A four-state model of the spatial extent of 2H-1,2,3-triazole, bounded by hand

2H-1,2,3-Triazole, C₂H₃N₃, is the planar ring N–NH–N–CH–CH, numbered 1 to 5 in that order. The ring atoms lie on a circle in the yz plane, with z pointing from its centre to N2 and numbers increasing from +z towards +y, and outside bonds are radial. Its bonds, and their symmetric copies, are N1–N2 = 1.32, N3–C4 = 1.32, C4–C5 = 1.43, N–H = 1.01 and C–H = 1.09 Å. Take the Coulomb Hamiltonian Ĥ of 6 π electrons (30 more are frozen) in 5 orbitals: π₁² π₂² π₃² of Hartree–Fock (RHF) in cc-pVDZ, and the 2 virtual π combinations closest to the STO-3G space. A is the spatial extent, Σr² over the 6 active electrons, about the centre of nuclear charge (in a₀²).

Keep only the RHF determinant Φ and the normalized parts π₂² → π₄² of ĤΦ, π₃ → π₄ of AΦ and π₂ π₃ → π₄ π₅ of ĤΦ. In that order, rounding defines a finite model. With rows separated by semicolons, the energy above Φ's, in 0.01 Eh, is
H = [0, 10, 0, 9; 10, 70, 2, −5; 0, 2, 41, −4; 9, −5, −4, 85],
and A = 44.9392 + 0.01B, with
B = [0, 0, 58, 0; 0, −138, 0, 0; 58, 0, −132, 69; 0, 0, 69, −145].
Enclose ⟨B⟩ in the lowest eigenvector ψ of H, whose eigenvalue is E₀. Bounds are rounded outwards.

The bounds on s² and 2sΔ, and the second proof's energy U, are rounded up before they are used. Widths and the percentage come from the printed numbers.

Without its first row and column, H has Gershgorin discs that start at 70 − 2 − 5 = 63, 41 − 2 − 4 = 35 and 85 − 5 − 4 = 76. By interlacing, its second eigenvalue is at least β = 35. The discs of B give −259 ≤ B ≤ 58. A trial vector with mean energy U and variance σ² is within an angle of ψ whose sine s obeys s² ≤ σ²/(σ² + (β − U)²). If B has mean b and variance Δ² in it, splitting ψ along and across it gives b − 2sΔ − s²(b + 259) ≤ ⟨B⟩ ≤ b + 2sΔ + s²(58 − b).

Φ itself has U = b = 0, σ² = 10² + 9² = 181 and Δ² = 58² = 3364. So s² ≤ 181/(181 + 35²) ≈ 0.129, 2sΔ ≤ 41.7, and ⟨B⟩ lies in [−76, 50].

First-order perturbation theory gives (1, −10/70, 0/41, −9/85), and 20 times that rounds to v = (20, −3, 0, −2). Then v·v = 413, Hv = (−48, 0, 2, 25) and Bv = (0, 414, 1022, 290), so U = −1010/413 ≈ −2.44552, σ² = 2933/413 − U² ≈ 1.1211, b = −1822/413 ≈ −4.412 and Δ² = 1299980/413 − b² ≈ 3128. So s² ≤ 1.1211/(1.1211 + 37.446²) ≈ 0.000799, 2sΔ ≤ 3.17, and ⟨B⟩ lies in [−7.8, −1.1].

Correcting each entry but the first by its residual over H_ii − U gives (20, −3 + 7.3/72.4, −2/43.4, −2 − 20.1/87.4), and 5 times that rounds to v = (100, −14, 0, −11). Then v·v = 10317, Hv = (−239, 75, 16, 35) and Bv = (0, 1932, 5041, 1595), so U = −25335/10317 ≈ −2.455656, σ² = 64227/10317 − U² ≈ 0.19511, b = −44593/10317 ≈ −4.322 and Δ² = 31688330/10317 − b² ≈ 3053. So s² ≤ 0.19511/(0.19511 + 37.456²) ≈ 0.000140, 2sΔ ≤ 1.31, and ⟨B⟩ lies in [−5.7, −3.0].

A second proof needs no gap. If H + λB − L is positive, its mean in ψ gives λ⟨B⟩ ≥ L − E₀ ≥ L − U, with U = −2.4556 from the last v. Each L is just under the lowest eigenvalue of H + λB, found numerically, at the best of 12 round λ of each sign. For λ = 0.005 and L = −2.4849 that matrix is [2.4849, 10, 0.29, 9; 10, 71.7949, 2, −5; 0.29, 2, 42.8249, −3.655; 9, −5, −3.655, 86.7599]. Eliminating from the last row up, exactly but shown rounded, leaves [1.55129, 10.51867, 0.66915; 10.51867, 71.50675, 1.78936; 0.66915, 1.78936, 42.67092], then [1.5408, 10.49061; 10.49061, 71.43171], and finally 1.5408 − 10.49061²/71.43171 ≈ 0.0001. All pivots are positive, so ⟨B⟩ ≥ (−2.4849 + 2.4556)/0.005 = −5.86.

For λ = −0.005 and L = −2.4356 that matrix is [2.4356, 10, −0.29, 9; 10, 73.1256, 2, −5; −0.29, 2, 44.0956, −4.345; 9, −5, −4.345, 88.1606]. Eliminating from the last row up, exactly but shown rounded, leaves [1.51682, 10.51043, 0.15357; 10.51043, 72.84203, 1.75357; 0.15357, 1.75357, 43.88146], then [1.51628, 10.5043; 10.5043, 72.77195], and finally 1.51628 − 10.5043²/72.77195 ≈ 4×10⁻⁵. All pivots are positive, so ⟨B⟩ ≤ (−2.4356 + 2.4556)/(−0.005) = −4.

The second proof's interval is 1.5 times narrower than the first proof's best. Together they put ⟨B⟩ in [−5.7, −4], and this model's ⟨A⟩ in [44.8822, 44.8992] a₀². Diagonalization (uncertified) gives E₀ = −2.4585, a second eigenvalue of 40.6 against β = 35, and ⟨B⟩ = −4.918, of whose size the width is 35%. With all ¹A₁ states of these orbitals, ⟨A⟩ would be 44.864; the bounds cover neither the truncation nor the rounding.